An angle-dependent inverse-square term in three dimensions

(a) In polar coordinates in three dimensions, let K = −∇² − 1/r + V(θ)/r² with V = 1 + 2 cos θ − cos²θ + 9 cos³θ (ħ²/2m = 1). Decide whether K is bounded below on states with L_z = 1, and if so enclose its lowest energy E₀ there.
(b) As in (a), with V = 2 + 4 cos θ − cos²θ + 9 cos³θ.

Bounds are rounded outwards (lower ones down, upper ones up). Gaps and percentages come from the rounded numbers as printed.

(a) Let Λ be the lowest level with L_z = 1 of the angular operator H = L² + V. The radial problem has Λ/r², so by Hardy's inequality K is bounded below in this sector if Λ > −1/4, and not if Λ < −1/4. Writing ψ = f(θ) sin θ e^(iϕ) turns H into −Δ + V on f, where Δf = f″ + 3f′ cot θ, with weight sin³θ, and V gains the constant 2. With c = cos θ ∈ [−1, 1] and the constant 2 included, V = 9c³ − c² + 2c + 3.

For real W(θ), integrating ‖f′ + Wf‖² by parts gives H = A†A + U, with A = d/dθ + W and U = V + div W − W², where div W = W′ + 3W cot θ. As A†A ≥ 0, Λ ≥ inf U, and a number lies under U if the difference can be written with no negative term. With W = (kc² + bc + a) sin θ, U = k²c⁶ + 2bkc⁵ + (2ak + b² − k²)c⁴ + (2ab − 2bk + 6k + 9)c³ + (a² − 2ak − b² + 5b − 1)c² + (−2ab + 4a − 2k + 2)c − a² − b + 3, and inf U is largest near a = −1.25, b = 0.635 and k = −0.654. For W = (−7c²/10 + 13c/20 − 5/4) sin θ,
  div W = −21c³/5 + 13c²/4 − 18c/5 − 13/20 and W² = −49c⁶/100 + 91c⁵/100 − 673c⁴/400 + 143c³/200 + 61c²/100 − 13c/8 + 25/16
  U = 49c⁶/100 − 91c⁵/100 + 673c⁴/400 + 817c³/200 + 41c²/25 + c/40 + 63/80
  U − 31/40 = (1/80)(c + 1)² + c²(c + 2/3)²[(49/100)(c − 67/42)² + 518/225] + c²(257c/5400 + 541/10800) ≥ 0
so Λ ≥ 31/40 = 0.775.

Take f = 1 − 2c + 2c², so that f′ = (2 − 4c) sin θ. Averaging over the normalized measure, ⟨cⁿ⁺²⟩/⟨cⁿ⟩ = (n + 1)/(n + 5) and odd moments vanish, so ⟨c²⟩ = 1/5, ⟨c⁴⟩ = 3/35 and ⟨c⁶⟩ = 1/21. Then
  norm = ⟨4c⁴ − 8c³ + 8c² − 4c + 1⟩ = 12/35 + 8/5 + 1 = 103/35
  kinetic = ⟨−16c⁴ + 16c³ + 12c² − 16c + 4⟩ = −48/35 + 12/5 + 4 = 176/35
  potential = ⟨36c⁷ − 76c⁶ + 88c⁵ − 48c⁴ + 5c³ + 15c² − 10c + 3⟩ = −76/21 − 144/35 + 3 + 3 = −26/15
and Λ ≤ (176/35 − 26/15)/(103/35) = 346/309 < 1.1198.

So K is bounded below in this sector. Its Friedrichs extension has E₀ = −1/(1 + 2√(Λ + 1/4))², which increases with Λ: E₀ ≥ −1/(1 + 2√(41/40))² > −0.1093 and E₀ ≤ −1/(1 + 2√(1693/1236))² < −0.0896.

So −0.1093 ≤ E₀ ≤ −0.0896, a gap of 19% of the binding energy. Numerically (uncertified) E₀ ≈ −0.10205. On the same scale the lower bound misses it by 7.1%, and the upper by 12%.

(b) With c = cos θ ∈ [−1, 1] and the constant 2 included, V = 9c³ − c² + 4c + 4.

With W = (bc + a) sin θ, U = b²c⁴ + (2ab + 9)c³ + (a² − b² + 5b − 1)c² + (−2ab + 4a + 4)c − a² − b + 4, and inf U is largest near a = −1.29 and b = 1.37. For W = (4c/3 − 4/3) sin θ,
  div W = 20c²/3 − 16c/3 − 4/3 and W² = −16c⁴/9 + 32c³/9 − 32c/9 + 16/9
  U = 16c⁴/9 + 49c³/9 + 17c²/3 + 20c/9 + 8/9
  U − 16/27 = 16c⁴/9 + 49c³/9 + 17c²/3 + 20c/9 + 8/27 = (c + 1/3)²[(c + 1)(16c/9 + 67/27) + 4/27] + (1/243)(1 − c) ≥ 0
so Λ ≥ 16/27 > 0.592.

Take f = 1 − 3c + 3c², so that f′ = (3 − 6c) sin θ. Averaging over the normalized measure, ⟨cⁿ⁺²⟩/⟨cⁿ⟩ = (n + 1)/(n + 5) and odd moments vanish, so ⟨c²⟩ = 1/5, ⟨c⁴⟩ = 3/35 and ⟨c⁶⟩ = 1/21. Then
  norm = ⟨9c⁴ − 18c³ + 15c² − 6c + 1⟩ = 27/35 + 3 + 1 = 167/35
  kinetic = ⟨−36c⁴ + 36c³ + 27c² − 36c + 9⟩ = −108/35 + 27/5 + 9 = 396/35
  potential = ⟨81c⁷ − 171c⁶ + 189c⁵ − 105c⁴ + 3c³ + 35c² − 20c + 4⟩ = −57/7 − 9 + 7 + 4 = −43/7
and Λ ≤ (396/35 − 43/7)/(167/35) = 181/167 < 1.084.

So K is bounded below in this sector. Its Friedrichs extension has E₀ = −1/(1 + 2√(Λ + 1/4))², which increases with Λ: E₀ ≥ −1/(1 + 2√(91/108))² = −1/(1 + √273/9)² > −0.125 and E₀ ≤ −1/(1 + 2√(891/668))² < −0.091.

So −0.125 ≤ E₀ ≤ −0.091, a gap of 31% of the binding energy. Numerically (uncertified) E₀ ≈ −0.1106. On the same scale the lower bound misses it by 13%, and the upper by 18%.